Sums of squares for the gap of a 6-state chain with a matrix-product ground state

On an infinite chain with the states |0⟩, |1⟩, |2⟩, |3⟩, |4⟩, |5⟩, Ω has amplitudes ⋯A(s₁)A(s₂)⋯, where
A(0) = [[0,0,0], [1,0,0], [0,1,0]]
A(1) = [[0,0,2], [0,0,0], [0,0,0]]
A(2) = [[0,1,0], [0,0,1], [0,0,0]]
A(3) = [[0,1,0], [0,0,0], [0,0,0]]
A(4) = [[1,0,0], [0,1,0], [0,0,1]]
A(5) = [[0,0,0], [0,0,0], [1,0,0]]
In H = Σhᵢ, each h projects 2 adjacent sites on the kernel of their density matrix in Ω. Bound the bulk gap Δ.

All bounds are rounded outwards (lower ones down, upper ones up). The percentage width comes from the printed bounds, as does the percentage after “at least”, which is rounded down.

The entries of A(s₁)A(s₂) give the 2-site states that occur in Ω:
(1,1): 2|15⟩ + |20⟩ + |30⟩ + |44⟩
(1,2): 2|10⟩ + |24⟩ + |34⟩ + |42⟩ + |43⟩
(1,3): 2|14⟩ + |22⟩ + |32⟩ + 2|41⟩
(2,1): |04⟩ + |25⟩ + |40⟩
(2,2): |02⟩ + |03⟩ + |20⟩ + |44⟩
(2,3): 2|01⟩ + |24⟩ + |42⟩
(3,1): |00⟩ + |45⟩ + |54⟩
(3,2): |04⟩ + |40⟩ + |52⟩ + |53⟩
(3,3): |02⟩ + |44⟩ + 2|51⟩
They span 9 of 36 dimensions. Products of length 2 span all 3×3 matrices and 3 sites have exactly 9 zero-energy states. So on any longer stretch those differ only by their end indices, and Ω is the infinite chain's only one. The range of h, split into the parts P that it does not mix, is the orthogonal complement, spanned by these orthogonal vectors (squared norms in brackets):
P₁: φ₁ = |05⟩ (1); φ₂ = |11⟩ (1); φ₃ = |12⟩ (1); φ₄ = |13⟩ (1); φ₅ = |21⟩ (1); φ₆ = |23⟩ (1); φ₇ = |31⟩ (1); φ₈ = |33⟩ (1); φ₉ = |35⟩ (1); φ₁₀ = |50⟩ (1); φ₁₁ = |55⟩ (1)
P₂: φ₁₂ = |00⟩ − |45⟩ (2); φ₁₃ = |00⟩ + |45⟩ − 2|54⟩ (6)
P₃: φ₁₄ = |24⟩ − |42⟩ (2); φ₁₅ = |34⟩ − |43⟩ (2); φ₁₆ = |10⟩ − |34⟩ − |43⟩ (3); φ₁₇ = 3|01⟩ + 2|10⟩ − 3|24⟩ + |34⟩ − 3|42⟩ + |43⟩ (33)
P₄: φ₁₈ = |02⟩ + |30⟩ − |44⟩ (3); φ₁₉ = |02⟩ − |03⟩ − |20⟩ + |44⟩ − |51⟩ (5); φ₂₀ = |02⟩ − |03⟩ + |15⟩ + |20⟩ − 2|30⟩ − |44⟩ (9); φ₂₁ = |02⟩ + 5|03⟩ + 4|15⟩ − 5|20⟩ − 2|30⟩ − |44⟩ (72)
P₅: φ₂₂ = |04⟩ − |40⟩ (2); φ₂₃ = |52⟩ − |53⟩ (2); φ₂₄ = |04⟩ − 2|25⟩ + |40⟩ − |52⟩ − |53⟩ (8)
P₆: φ₂₅ = |14⟩ − |41⟩ (2); φ₂₆ = |22⟩ − |32⟩ (2); φ₂₇ = |14⟩ − 2|22⟩ − 2|32⟩ + |41⟩ (10)

The transfer map E(X) = ΣA(s)XA(s)ᵀ is [[1,2,4], [1,1,1], [1,1,1]] on X₁₁,X₂₂,X₃₃, [[1,1], [1,1]] on X₁₂,X₂₃ (likewise transposed) and 1 on X₁₃ (likewise transposed). From (x + 1)x³(x − 1)²(x − 2)²(x − 4) = 0 its top eigenvalue is λ = 4, with left eigenvector L = diag(4, 5, 7) and right R = diag(2, 1, 1). The next in modulus is 2, so the correlation length is 1.44.

Upper bound. Superpose, with phases zˣ = e^(ikx), the states in which site x has B in place of A, where B(0) = 4e₃₁, B(1) = 2e₂₃, B(2) = e₁₁ + 3e₃₃, B(3) = e₁₁, B(4) = 2e₂₁ + 2e₃₂, B(5) = 0 in matrix units eᵢⱼ. A term of H feels only the copies with B under it, and each φ with N ≠ 0 contributes:
φ | N = ⟨φ|BA + zAB⟩ | tr(N†LNR)/‖φ‖²
φ₃ | 6ze₁₃ | 144
φ₅ | (2+2z)e₁₃ | 32 + 32 cos k
φ₆ | e₁₂ | 4
φ₇ | (2+2z)e₁₃ | 32 + 32 cos k
φ₈ | e₁₂ | 4
φ₁₄ | (1+z)e₁₁ + (−2+2z)e₂₂ + (1−3z)e₃₃ | 63 − 33 cos k
φ₁₅ | (1+z)e₁₁ − 2e₂₂ | 18 + 8 cos k
φ₁₆ | (−1+5z)e₁₁ | 208/3 − (80/3) cos k
φ₁₇ | (−2+10z)e₁₁ − 6ze₂₂ + (9−3z)e₃₃ | 1642/33 − (698/33) cos k
φ₁₈ | (−2−z)e₂₁ + (2−2z)e₃₂ | 106/3 − (16/3) cos k
φ₁₉ | (2−2z)e₂₁ + (−1+2z)e₃₂ | 23 − (108/5) cos k
φ₂₀ | 2ze₂₁ + (1−2z)e₃₂ | 25/3 − (28/9) cos k
φ₂₁ | (6−16z)e₂₁ + (7−2z)e₃₂ | 1097/24 − (529/18) cos k
φ₂₂ | (2−2z)e₃₁ | 56 − 56 cos k
φ₂₄ | 4ze₃₁ | 28
φ₂₅ | 4ze₁₂ + (−2−2z)e₂₃ | 52 + 20 cos k
φ₂₆ | 3ze₂₃ | 45/2
φ₂₇ | (−4+4z)e₁₂ + (6−4z)e₂₃ | 194/5 − (184/5) cos k
The sum 725.77 − (46547/330) cos k, over λ²tr(LR) = 320, is the energy per site: 1.8272 at k = 0. Copies 0,1,2,3 sites apart overlap by 391/80, 55/32, 63/64, 63/128, and the Fourier sum of all overlaps is the squared norm per site, 981/80. So Δ ≤ 0.150. The single mode Σₓe^(ikx)(Oₓ − ⟨O⟩)Ω with O = |0⟩⟨5| and k = 0 gives 0.595. Optimizing B on 1, 2 sites (45, 270 parameters, 0.2 s) gives Δ ≤ 0.141, 0.128 at k = 0.

Lower bounds. Let εₘ be the least nonzero level of m consecutive terms with open ends. Terms more than 1 apart commute, so their products are ≥ 0, and ‖h‖ ≤ 1. Squaring the block and adding its translates, as Knabe did, then gives Δ ≥ (mεₘ − 1)/(m − 1), which no length below makes positive. More flexibly, a semidefinite program makes Σᵢⱼhᵢhⱼ/(m − |i − j|) − γΣhᵢ/m + Y⊗1 − 1⊗Y ≥ 0 on the block, where Y acts on the excited states of m − 1 terms, within each class of strings that they connect. Over all translates Y cancels and only distant products are missing, so H² ≥ γH and Δ ≥ γ.
m | largest matrix | εₘ ≥ | unknowns in Y | γ | seconds
2 | 35 | 0.2611 | 46 | fails (≈ −0.24) | 0.1
3 | 182 | 0.2066 | 2325 | 0.0941 | 8

What mattered at m = 3. Each version of that inequality is limited by a worst block state (uncertified), whose products at distance 0, 1, … add up to about the best γ, in units of its energy. With Y = 0 it has 27, 53, 20% of its energy on successive terms, whereas Y forces equal shares.
version | % of its energy in the leading parts of h | products by distance | γ
Y = 0 | P₁: 51, P₃: 20, P₆: 12, P₄: 9, the rest: 8 | 1.000, −1.208, 0.067 | none
no products beyond distance 1 | P₁: 42, P₃: 21, P₄: 12, P₆: 12, the rest: 13 | 1.000, −1.074 | none
full | P₁: 48, P₃: 20, P₆: 12, P₄: 11, the rest: 9 | 1.0000, −0.9542, 0.0483 | 0.0941
The best trial state puts 47, 1, 21, 10, 7, 14% of its energy in P₁, P₂, P₃, P₄, P₅, P₆.

So 0.0941 ≤ Δ ≤ 0.128, a width of 26% of the upper bound. The level ε₃ exceeds Δ by at least 61%. A ring of 5 sites has gap 0.122 (uncertified).